Diffusion coefficient of a generalized exclusion process with up to 3 particles a site

Each site of an infinite chain holds 0 to 3 particles. Strings of adjacent sites change at these rates:
10 ⇌ 01: 4 both ways
11 ⇌ 02: 2 forward, 1 back
12 ⇌ 03: 4 both ways
20 ⇌ 11: 1 forward, 2 back
21 ⇌ 12: 3 both ways
22 ⇌ 13: 1/2 forward, 1 back
30 ⇌ 21: 4 both ways
31 ⇌ 22: 1 forward, 1/2 back
32 ⇌ 23: 4 both ways
In equilibrium the sites are independent, and 0, 1, 2, 3 have probabilities 1/6, 1/6, 1/3, 1/3. Particles are conserved, so there is no gap: if nothing else is conserved, hydrodynamics predicts that a wave of small wave number k relaxes at the rate Dk². Bound the Green–Kubo coefficient D.

Bounds are rounded outwards (lower ones down, upper ones up). Percentages come from the printed bounds, and the one after “at least” is rounded down.

The density is 11/6, and the particle number's variance per site is χ = 41/36. By the Varadhan–Spohn formula, Dχ is the infimum of ΣPc(d + δG)². The sum is over the forward moves, of probability P, rate c and particle displacement d, and δG is the change in any weighted count G of local patterns. G = 0 gives Dχ ≤ (1/36)(4) + (1/36)(2) + (1/18)(4) + (1/18) + (1/18)(3) + (1/9)(1/2) + (1/18)(4) + (1/18) + (1/9)(4) = 25/18, so D ≤ 50/41.

Upper bounds. Let N count a pattern, with * for any site. Scaling one count optimally removes b²/A, where b = ΣPc·d·δG and A = ΣPc·δG². For G = N(12) − N(21), the flux Pc splits by (d, δG) as (1, −1): 107/324, (1, 0): 443/648, (1, 1): 25/81, (1, 2): 43/648. The distinct gains from a pattern of up to 2 sites that contains no 0, alone or less its mirror image:
G | b | A | D ≤
N(12) | 1/18 | 52/81 | 1.216
N(13) | −1/36 | 41/108 | 1.218
N(23) | 1/18 | 83/162 | 1.215
N(12) − N(21) | 1/9 | 293/324 | 1.208
N(13) − N(31) | −1/18 | 115/162 | 1.216
N(23) − N(32) | 1/9 | 76/81 | 1.208
Together, N(12) − N(21), N(23) − N(32) and N(13) − N(31) have A = [[293,200,−177], [200,304,−170], [−177,−170,230]]/324 and b = (1/9, 1/9, −1/18). The weights −A⁻¹b = (−0.103, −0.0874, −0.0654) remove b·A⁻¹b, and give D ≤ 1.205.

Lower bounds. Take other reversible rates a, of either sign, on the same moves, such that forward minus backward rates in a window equal h(window less its last site) − h(window less its first). Then ΣPa·δG = 0 for every G, and Cauchy–Schwarz gives Dχ ≥ (ΣPad)²/Σ(Pa²/c).
With each rule padded to 2 sites, take a = 7 for 10→01, 4 for 11→02, 9 for 12→03, 2 for 20→11, 4 for 21→12, 1 for 22→13, 9 for 30→21, 2 for 31→22, 7 for 32→23. Then h = 7[1] + 2[2] + 9[3], where brackets test a pattern. So Dχ ≥ (95/36)²/(2219/432), and D ≥ 1.190.

Optimizing over all patterns, or all such rates, within a window:
sites | independent choices of a | D ≥ | D ≤ | seconds
2 | 3 | 1.191 | 1.2042 | <0.01
3 | 3 | 1.191 | 1.2027 | 0.06
4 | 24 | 1.1999 | 1.2024 | 1
5 | 78 | 1.2006 | – | 1

So 1.2006 ≤ D ≤ 1.2024, a width of 0.15% of the upper bound. The uncorrelated estimate G = 0 is too high by at least 1.4%. With the same rates at other densities (a on 4 sites, G on 3):
density | bound from G = 0 | D ≥ | D ≤
123/830 | 2.200 | 2.192 | 2.194
27/44 | 1.303 | 1.286 | 1.289
201/76 | 2.172 | 2.157 | 2.160
4707/1630 | 3.249 | 3.245 | 3.247